Testing the textbook uncertainty estimate for a Coulomb-plus-cubic potential in three dimensions

(a) A particle in three dimensions has H = −∇² + V with V = r³/4 − 2/r (ħ²/2m = 1). E₀ is its lowest energy. The kinetic energy here is at least (9/4)/⟨r²⟩. Let C be the minimum over s > 0 of F = 9/(4s²) + V(s). Prove or refute the claim E₀ ≥ C.
(b) E₀ is its lowest energy with angular momentum ℓ = 1. The kinetic energy here is at least (25/4)/⟨r²⟩. Let C be the minimum over s > 0 of F = 25/(4s²) + V(s). The rest is as in (a).

Bounds, including those on C, are rounded outwards (lower ones down, upper ones up). Gaps and percentages come from the rounded numbers as printed.

(a) The ground state has no node, so work among radial states. Here ∇²ψ = ψ″ + 2ψ′/r, with weight r².

Jensen's inequality would settle it if V were convex in r², but −2/r is concave in it. Here F = s³/4 − 2/s + 9/(4s²), and
  s²(F − 8/25) = s⁵/4 − 8s²/25 − 2s + 9/4 = s(s − 6/5)²(s²/4 + 3s/5 + 27/25) + (176/125)(s − 101/80)² + 289/50000 ≥ 0
while F(5/4) = 125/256 − 8/5 + 36/25 = 2101/6400 < 0.33. So C is at most that, and at least 8/25 = 0.32.

The state ψ = e^(−a²r²/2) has ⟨rⁿ⁺²⟩/⟨rⁿ⟩ = (n + 3)/(2a²) and ⟨r⟩ = 2/(√π·a), and kinetic energy 3a²/2. So ⟨H⟩ = 3a²/2 + 1/(√π·a³) − 4a/√π, which has a minimum near a = 1.12, and a = 1 gives E₀ ≤ 3/2 + 1/√π − 4/√π = 3/2 − 3/√π < −0.19. That is less than C, so the claim is false.

A valid lower bound. For real W(r), integrating ‖ψ′ + Wψ‖² by parts gives H = A†A + U, with A = d/dr + W and U = V + div W − W², where div W = W′ + 2W/r (it is enough to treat ψ that vanish near r = 0). As A†A ≥ 0, E₀ ≥ inf U, and a number lies under U if the difference can be written with no negative term. With W = br + a, U = r³/4 − b²r² − 2abr + 3b − a² + (2a − 2)/r, and inf U is largest near a = 1.00 and b = 0.332. For W = r/3 + 1,
  div W = 1 + 2/r and W² = r²/9 + 2r/3 + 1
  U = r³/4 − r²/9 − 2r/3
  U + 35/64 = r³/4 − r²/9 − 2r/3 + 35/64 = (r − 1)²(r/4 + 3/22) + (25/99)(r − 51/40)² ≥ 0
so E₀ ≥ −35/64 > −0.55.

So −0.55 ≤ E₀ ≤ −0.19, a gap of 18% of the kinetic energy (2.02). Numerically (uncertified) E₀ ≈ −0.349. On the same scale the lower bound misses it by 10%, and the upper by 7.9%. C ≈ 0.326 lies above the numerical E₀ by 33% of that scale.

(b) Writing ψ = rYf(r), with Y a spherical harmonic, makes f a radial function in 5 dimensions, with ∇²f = f″ + 4f′/r and weight r⁴.

Jensen's inequality would settle it if V were convex in r², but −2/r is concave in it. Here F = s³/4 − 2/s + 25/(4s²), and
  s²(F − 11/5) = s⁵/4 − 11s²/5 − 2s + 25/4 = (s − 5/3)²(s³/4 + 5s²/6 + 25s/12 + 1199/960) + (10201/8640)(s − 155/101)² ≥ 0
while F(5/3) = 125/108 − 6/5 + 9/4 = 298/135 < 2.208. So C is at most that, and at least 11/5 = 2.2.

The state f = e^(−a²r²/2) has ⟨rⁿ⁺²⟩/⟨rⁿ⟩ = (n + 5)/(2a²) and ⟨r⟩ = 8/(3√π·a), and kinetic energy 5a²/2. So ⟨H⟩ = 5a²/2 + 2/(√π·a³) − 8a/(3√π), which has a minimum near a = 0.994, and a = 1 gives E₀ ≤ 5/2 + 2/√π − 8/(3√π) = 5/2 − 2/(3√π) < 2.124. That is less than C, so the claim is false.

A valid lower bound. For real W(r), integrating ‖f′ + Wf‖² by parts gives H = A†A + U, with A = d/dr + W and U = V + div W − W², where div W = W′ + 4W/r (it is enough to treat f that vanish near r = 0). With W = br + a/r, U = r³/4 − b²r² + 5b − 2ab − 2/r + (3a − a²)/r², and inf U is largest near a = 0.199 and b = 0.885. For W = 9r/10 + 3/(16r),
  div W = 9/2 + 9/(16r²) and W² = 81r²/100 + 27/80 + 9/(256r²)
  U = r³/4 − 81r²/100 + 333/80 − 2/r + 135/(256r²)
  r²(U − 61/30) = r⁵/4 − 81r⁴/100 + 511r²/240 − 2r + 135/256 = (r − 15/8)²[(1/4)r(r − 2/3)² + (169/375)(r − 15/26)² + 32r²/3375] + 37r⁴/54000 + 319r³/57600 ≥ 0
so E₀ ≥ 61/30 > 2.033.

So 2.033 ≤ E₀ ≤ 2.124, a gap of 3.7% of the kinetic energy (2.48). Numerically (uncertified) E₀ ≈ 2.1181. On the same scale the lower bound misses it by 3.4%, and the upper by 0.24%. C ≈ 2.2066 lies above the numerical E₀ by 3.6% of that scale.